Bounds on the magnetization of the Hubbard model on the two-leg ladder at n = 5/6

Spin-½ electrons move on an infinite one-dimensional lattice with sites A and B in each cell. Each cell's bonds, with the far end's cell offset in brackets, are of two types:
  α (legs): A–A(1), B–B(1)
  β (rungs): A–B
Each site has three bonds.

  H = −Σ_bonds t T_ij + Σ_sites U d_i,

with T_ij = Σ_σ (c†_iσ c_jσ + h.c.), n_i = n_i↑ + n_i↓ and d_i = n_i↑ n_i↓. Here t = 1 and U = 12. There are n = 5/6 electrons per site, or 5/3 per cell. Let m be twice the total Sᶻ per site, and e(m) the lowest energy per site at that m. How large can m be in a ground state, with and without a field term −b m?

Bounds are rounded outwards (lower ones down, upper ones up), the lines' intercepts down and trial values Φ up; a tiny safety margin can shift even round values. Percentages come from the printed numbers, and the percentage of saturation is rounded up.

Lower bounds come from Anderson's argument. In a symmetry-averaged state equivalent terms have equal means, so one cell of H − μ Σ n_i − 2bSᶻ has the same mean as any cluster operator h with the same total coefficient for each type of term. That mean is at least the lowest level of h over all particle numbers. All sites are equivalent. The coefficients are optimized on the sites A0 B0 A1 B1, and then on A0 B0 A1 B1 A2 B2 A3 B3, there with T_ij and S_i·S_j allowed on further pairs (S_i the spin at i), in 10 s a point. Sites are named by position, so B1 is site B of cell 1. Upper bounds are from matrix-product states of bond dimension up to 56. The gap between the two is given relative to the energy 0.600 that the lowest trial state gains over uncorrelated sites, filled at random so as to minimize just the on-site terms. These have energy 0.

At m = 1/6, with sites numbered from 1 as listed, the coefficients on four sites, at μ = 1.59 and b = 0.07, round to
  h = −2(T_13 + T_24)/2 − (T_12 + T_34)/2 + 24(d_1 + d_2 + d_3 + d_4)/4 − 3.18(n_1 + n_2 + n_3 + n_4)/4 − 0.28(Sᶻ_1 + Sᶻ_2 + Sᶻ_3 + Sᶻ_4)/4.
With 0, 1, 2, … electrons the lowest levels are about 0.00, −2.33, −4.04, −4.448, −4.450, −0.04, 4.78, 10.90, 17.64. The proved minimum gives e ≥ [−4.4497 + 1.59 × 5/3 + 0.07 × 1/3]/2 ≥ −0.889. A separate certificate, not shown, has less rounded coefficients, and its own minimum over all particle numbers gives −0.888.

At m = 13/18, the coefficients on four sites, at μ = 2.207 and b = 0.793, round to
  h = −2(T_13 + T_24)/2 − (T_12 + T_34)/2 + 24(d_1 + d_2 + d_3 + d_4)/4 − 4.414(n_1 + n_2 + n_3 + n_4)/4 − 3.172(Sᶻ_1 + Sᶻ_2 + Sᶻ_3 + Sᶻ_4)/4.
The levels are about 0.00, −3.00, −5.00, −6.000, −6.000, −2.21, 2.59, 8.38, 15.17. The proved minimum gives e ≥ [−6.0003 + 2.207 × 5/3 + 0.793 × 13/9]/2 ≥ −0.589.

The table's other lower bounds, including all those on 8 sites, come from separate certificates that are not shown. Unless stated otherwise, what follows uses the better lower bound in each row. Full polarization is m = 5/6. Each certificate holds at every m, as a line of slope b below e(m).
m | lower bound, 4 sites | lower bound, 8 sites | upper bound | gap | the better bound's line
0 | −0.888 | −0.669 | −0.600 | 12% | −0.669
1/6 | −0.888 | −0.655 | −0.589 | 11% | −0.681 + 0.153m
1/3 | −0.809 | −0.626 | −0.570 | 9.3% | −0.697 + 0.211m
1/2 | −0.721 | −0.587 | −0.540 | 7.8% | −0.709 + 0.244m
2/3 | −0.633 | −0.531 | −0.496 | 5.8% | −0.807 + 0.413m
13/18 | −0.589 | −0.508 | −0.479 | 4.8% | −0.807 + 0.414m
5/6 | −0.501 | −0.462 | −0.442 | 3.3% | –
At full polarization any large enough b will do, so no line is listed.

Without a field, no line may lie above a trial energy at the ground state's m. Here the state with m = 0 reaches −0.600, so m ≤ (−0.600 + 0.709)/0.244 ≤ 0.45. That is 54% of saturation at most. By convexity and spin reversal e(0) is the minimum, so full polarization costs at least −0.462 + 0.600 = 0.138 and at most −0.442 + 0.669 = 0.227 per site. To beat the state with m = 1/2, saturation needs b ≥ (−0.462 + 0.540)/(1/3) ≥ 0.234.

In a field, m minimizes e − bm. A line a + sm and a trial value Φ of e − bm then require a + (s − b)m ≤ Φ.
  At b = 0.08 the state with m = 1/6 reaches −0.602, so m ≤ (−0.602 + 0.807)/(0.414 − 0.08) ≤ 0.62.
  At b = 0.16 the state with m = 1/3 reaches −0.623, so m ≤ (−0.623 + 0.807)/(0.414 − 0.16) ≤ 0.73.
  At b = 0.34 the state with m = 5/6 reaches −0.725, so m ≥ (−0.725 + 0.681)/(0.153 − 0.34) ≥ 0.23.
  At b = 0.24 the table's lines give no useful limit on m.

Convexity also brackets the field that holds a given m between chords (lower limits under 0.01 are left out):
  m = 1/6: b ≤ (−0.479 + 0.655)/(5/9) ≤ 0.32
  m = 1/3: b ≤ (−0.442 + 0.626)/0.5 ≤ 0.37
  m = 1/2: b ≥ (−0.587 + 0.600)/0.5 ≥ 0.02 and b ≤ (−0.442 + 0.587)/(1/3) ≤ 0.44
  m = 2/3: b ≥ (−0.531 + 0.570)/(1/3) ≥ 0.11 and b ≤ (−0.442 + 0.531)/(1/6) ≤ 0.54
  m = 13/18: b ≥ (−0.508 + 0.570)/(7/18) ≥ 0.15 and b ≤ (−0.442 + 0.508)/(1/9) ≤ 0.60